Relaxation rate of a facilitated spin chain

In equilibrium the sites of an infinite chain independently hold 0 or 1, with probabilities 1/3 and 2/3. Site i is redrawn at rate 1 if at least one of the sets {i + 1, i + 2} and {i − 1, i + 1, i + 3} holds only 1's, and is frozen otherwise. Bound the generator's gap Δ.

All bounds are rounded outwards (lower ones down, upper ones up). The percentage width comes from the printed bounds, as does the percentage after “at least”, which is rounded down.

Minus the generator is H = Σhᵢ, where hᵢ = g(1 − average over site i), and the rate g depends on the context, which is written with a dot for that site. A site with 111 on its right is always mobile, so that string can spread to free any site, and only constants are invariant.

On 2 free sites (in parentheses) between fixed ones, the nonzero blocks of H are
0(00,01,10,11)110 (and 3 more with this spectrum): [[2,−2,0,0], [−1,3,0,−2], [0,0,2,−2], [0,−1,−1,2]]/3, characteristic polynomial x(x − 1)(3x² − 6x + 2), eigenvalues 0, (3 − √3)/3, 1, (3 + √3)/3
0(01,11)100 (and 3 more with this spectrum): [[2,−2], [−1,1]]/3, eigenvalues 0, 1
0(01,10,11)101 (and 1 more with this spectrum): [[2,0,−2], [0,2,−2], [−1,−1,2]]/3, eigenvalues 0, 2/3, 4/3

On 3 free sites, the slowest blocks of H are
0(000,001,010,011,100,101,110,111)110 (and 1 more with this spectrum): [[2,−2,0,0,0,0,0,0], [−1,3,0,−2,0,0,0,0], [0,0,2,−2,0,0,0,0], [0,−1,−1,4,0,0,0,−2], [0,0,0,0,2,−2,0,0], [0,0,0,0,−1,3,0,−2], [0,0,0,0,0,0,2,−2], [0,0,0,−1,0,−1,−1,3]]/3, characteristic polynomial x(x − 1)(3x² − 6x + 2)(27x⁴ − 108x³ + 135x² − 60x + 8), eigenvalues 0, 0.238, (3 − √3)/3, 0.508, 1, …
1(000,001,010,011,100,101,110,111)110 (and 1 more with this spectrum): [[2,−2,0,0,0,0,0,0], [−1,3,0,−2,0,0,0,0], [0,0,4,−2,0,0,−2,0], [0,−1,−1,4,0,0,0,−2], [0,0,0,0,2,−2,0,0], [0,0,0,0,−1,3,0,−2], [0,0,−1,0,0,0,3,−2], [0,0,0,−1,0,−1,−1,3]]/3, characteristic polynomial x(x − 1)²(3x² − 6x + 2)(9x³ − 36x² + 39x − 8), eigenvalues 0, 0.266, (3 − √3)/3, 1 (×2), 1.48, …

Upper bounds. A test function Σₓe^(ikx)uₓ gives Δ ≤ f/S, its Dirichlet form over its variance, per site. Below, [w] is 1 where the string w occurs and 0 elsewhere. For u = [000000] at k = 0, f sums probability × rate × |change|² over one direction of each move that contributes: 00000(1→0)11 8/6561 × 1/3 × 1. S is the Fourier sum of the covariances at all distances, and both come from unrounded values. The best few distinct bounds from each length of string, with k the best multiple of π/2 or π/3 for each u:
u | mean | covariance at distance 0, 1, … | k | S | f | Δ ≤
[0] | 1/3 | 2/9 | 0 | 2/9 | 88/729 | 44/81
[00] | 1/9 | 8/81, 2/81 | 0 | 4/27 | 8/243 | 2/9
[10] | 2/9 | 14/81, −4/81 | π | 22/81 | 64/729 | 32/99
[000] | 1/27 | 26/729, 8/729, 2/729 | 0 | 46/729 | 8/729 | 4/23
[100] | 2/27 | 50/729, −4/729, −4/729 | π/2 | 58/729 | 16/729 | 8/29
[0000] | 1/81 | 80/6561, 26/6561, 8/6561, 2/6561 | 0 | 152/6561 | 8/2187 | 3/19
[00000] | 1/243 | 242/59049, 80/59049, 26/59049, 8/59049, … | 0 | 158/19683 | 8/6561 | 12/79
[000000] | 1/729 | 0.00137, 0.000455, 80/531441, 26/531441, … | 0 | 1444/531441 | 8/19683 | 54/361
Optimizing u on 2, 3, 7, 9 sites (2, 4, 64, 256 parameters, 0.3 s) gives Δ ≤ 2/9, 0.162, 0.0830, 0.0716 at k = 0.

Lower bounds. Let εₘ be the least nonzero level of m consecutive terms with the worst fixed boundary. Terms more than 3 apart commute, so their products are ≥ 0, and ‖h‖ ≤ 1. Squaring the block and adding its translates, as Knabe did, then gives Δ ≥ (mεₘ − 3²)/(m − 3), which no length below makes positive. More flexibly, a semidefinite program makes Σᵢⱼhᵢhⱼ/(m − |i − j|) − γΣhᵢ/m + Y⊗1 − 1⊗Y ≥ 0 on the block, where Y acts on the excited states of m − 1 terms, within each class of strings that they connect. Over all translates Y cancels and only distant products are missing, so H² ≥ γH and Δ ≥ γ.
m | largest matrix | εₘ ≥ | that boundary | unknowns in Y | γ | seconds
4 | 16 | 0.1648 | 0…110 | 171 | fails (≈ −0.077) | 0.08
5 | 32 | 0.1263 | 0…110 | 768 | fails (≈ −0.014) | 0.3
6 | 64 | 0.1054 | 0…110 | 3258 | 0.0228 | 10
7 | 128 | 0.0924 | 0…110 | – | not run | 0.08
8 | 256 | 0.0833 | 0…110 | – | not run | 0.3

What mattered at m = 6. Each version of that inequality is limited by a worst block state (uncertified), whose products at distance 0, 1, … add up to about the best γ, in units of its energy. With Y = 0 it has 20, 12, 28, 20, 9, 11% of its energy on successive terms (averaged over degenerate states), whereas Y forces equal shares.
version | % of its energy in the leading contexts | products by distance | γ
Y = 0 | 0·111: 58, 1·111: 20, 0·110: 8, 1·101: 8, the rest: 6 | 1.000, −0.495, −0.610, −0.067, 0.006, 0.007 | none
no products beyond distance 3 | 0·111: 58, 1·111: 18, 1·101: 12, 0·110: 8, the rest: 4 | 1.000, −0.477, −0.447, −0.113 | none
full | 0·111: 64, 1·111: 16, 0·110: 9, 1·101: 8, the rest: 3 | 1.0000, −0.5393, −0.4449, −0.0092, 0.0077, 0.0085 | 0.0228

So 0.0228 ≤ Δ ≤ 0.0716, a width of 68% of the upper bound. The level ε₈ exceeds Δ by at least 16%.